Li²⁺ in a 120° wedge of a ball with a Robin wall: local-energy bounds

In atomic units, H = −½∇² − 3/r acts in the 3D continuum region r < 3, 0 < φ < 2π/3, with ∂ψ/∂r = −ψ at r = 3 and ψ = 0 on the flat part of the boundary. The wave function is regular at r = 0. Bound E, the lowest level with the angular factor (sin θ)^(3/2) sin(3φ/2), from both sides. Levels are counted within that sector.

Bounds are rounded outwards (lower ones down, upper ones up). Gaps come from the printed numbers.

The angular factor is an eigenfunction of the angular Laplacian with eigenvalue −15/4. Put r = 3x and write the radial function as r^(3/2) f(x). On 0 < x < 1,
  Hf = [−x f″ − 5f′ − 18f]/(18x).
The boundary condition is f′(1) = −(9/2)f(1). If f > 0 inside, E lies between the extremes of the local energy e = Hf/f (Barta). For e to stay finite, f needs f′(0) = −(18/5)f(0) (the cusp).

For f = a₀ + a₁x + a₂x² that means 18a₀ + 5a₁ = 0 and 9a₀ + 11a₁ + 13a₂ = 0, so f = 65 − 234x + 153x². It has a zero between 0 and 1/2, since f(1/2) = −55/4, and gives no bound.

Degree 5 allows:
  f = 85 − 306x + 513x² − 482x³ + 243x⁴ − 51x⁵,
  f′ = −306 + 1026x − 1446x² + 972x³ − 255x⁴,
  f″ = 1026 − 2892x + 2916x² − 1020x³,
  18x·Hf = −648x + 888x² + 900x³ − 2079x⁴ + 918x⁵,
  e = (−216 + 296x + 300x² − 693x³ + 306x⁴)/(510 − 1836x + 3078x² − 2892x³ + 1458x⁴ − 306x⁵).
Expand both polynomials in x^j(1 − x)^(5 − j):
j | numerator | denominator | ratio
0 | −216 | 510 | −0.424
1 | −784 | 714 | −1.098
2 | −676 | 834 | −0.811
3 | −177 | 426 | −0.415
4 | −76 | 114 | −0.667
5 | −7 | 12 | −0.583
The denominators are positive, so f has no other zero and e is a weighted mean of the ratios. Rows 1 and 3, rounded outwards, prove −1.099 ≤ E ≤ −0.415. Subdivision sharpens that to −0.745 ≤ E ≤ −0.423, with e least near x = 0.47.

Degree 7 does better:
  f = 95 − 342x + 605x² − 698x³ + 568x⁴ − 318x⁵ + 109x⁶ − 17x⁷,
  f′ = −342 + 1210x − 2094x² + 2272x³ − 1590x⁴ + 654x⁵ − 119x⁶,
  f″ = 1210 − 4188x + 6816x² − 6360x³ + 3270x⁴ − 714x⁵,
  18x·Hf = −1104x + 3768x² − 5612x³ + 4086x⁴ − 816x⁵ − 653x⁶ + 306x⁷,
  e = (−1104 + 3768x − 5612x² + 4086x³ − 816x⁴ − 653x⁵ + 306x⁶)/(1710 − 6156x + 10890x² − 12564x³ + 10224x⁴ − 5724x⁵ + 1962x⁶ − 306x⁷).
Expand both polynomials in x^j(1 − x)^(7 − j):
j | numerator | denominator | ratio
0 | −1104 | 1710 | −0.6456
1 | −3960 | 5814 | −0.6811
2 | −6188 | 9864 | −0.6273
3 | −6094 | 9396 | −0.6486
4 | −3872 | 5598 | −0.6917
5 | −1369 | 2034 | −0.6731
6 | −284 | 414 | −0.6860
7 | −25 | 36 | −0.6944
Rows 7 and 2, rounded outwards, prove −0.6945 ≤ E ≤ −0.6273. Subdivision sharpens that to −0.6945 ≤ E ≤ −0.6456, with e least at x = 1.

The next level in the sector is Δ ≈ 1.41 higher. Polynomials fitted to flatten e about a numerical solution's energy, checked exactly, give:
degree | lower | upper | gap/Δ | seconds
4 | −0.99 | −0.23 | 0.54 | 0.007
6 | −0.683 | −0.653 | 0.021 | 0.009
8 | −0.66889 | −0.66844 | 3.2e-4 | 0.01
10 | −0.6686665 | −0.6686621 | 3.1e-6 | 0.02
13 | −0.6686643013 | −0.6686642992 | 1.5e-9 | 0.03

At E ≈ −0.6687 the eigenfunction's series begins 1 − 3.6x + 6.40x² − 7.55x³ + 6.66x⁴ − 4.68x⁵, and f/95 begins 1 − 3.6x + 6.37x² − 7.35x³ + 5.98x⁴ − 3.35x⁵. The printed f of degree 7 has ⟨r⟩ ≈ 1.930, against 1.939 for the eigenfunction (both uncertified). Its bounds are 0.035 Δ apart, while its mean energy is only 6.7e-5 Δ above E (from unrounded values).

Local-energy bounds on the same level with ∂ψ/∂r = −σψ at r = 3:
σ | lower | upper
0 | −0.9343 | −0.9342
0.3 | −0.8208 | −0.8207
3 | −0.5257 | −0.5256
∞ (ψ = 0) | −0.4046 | −0.4045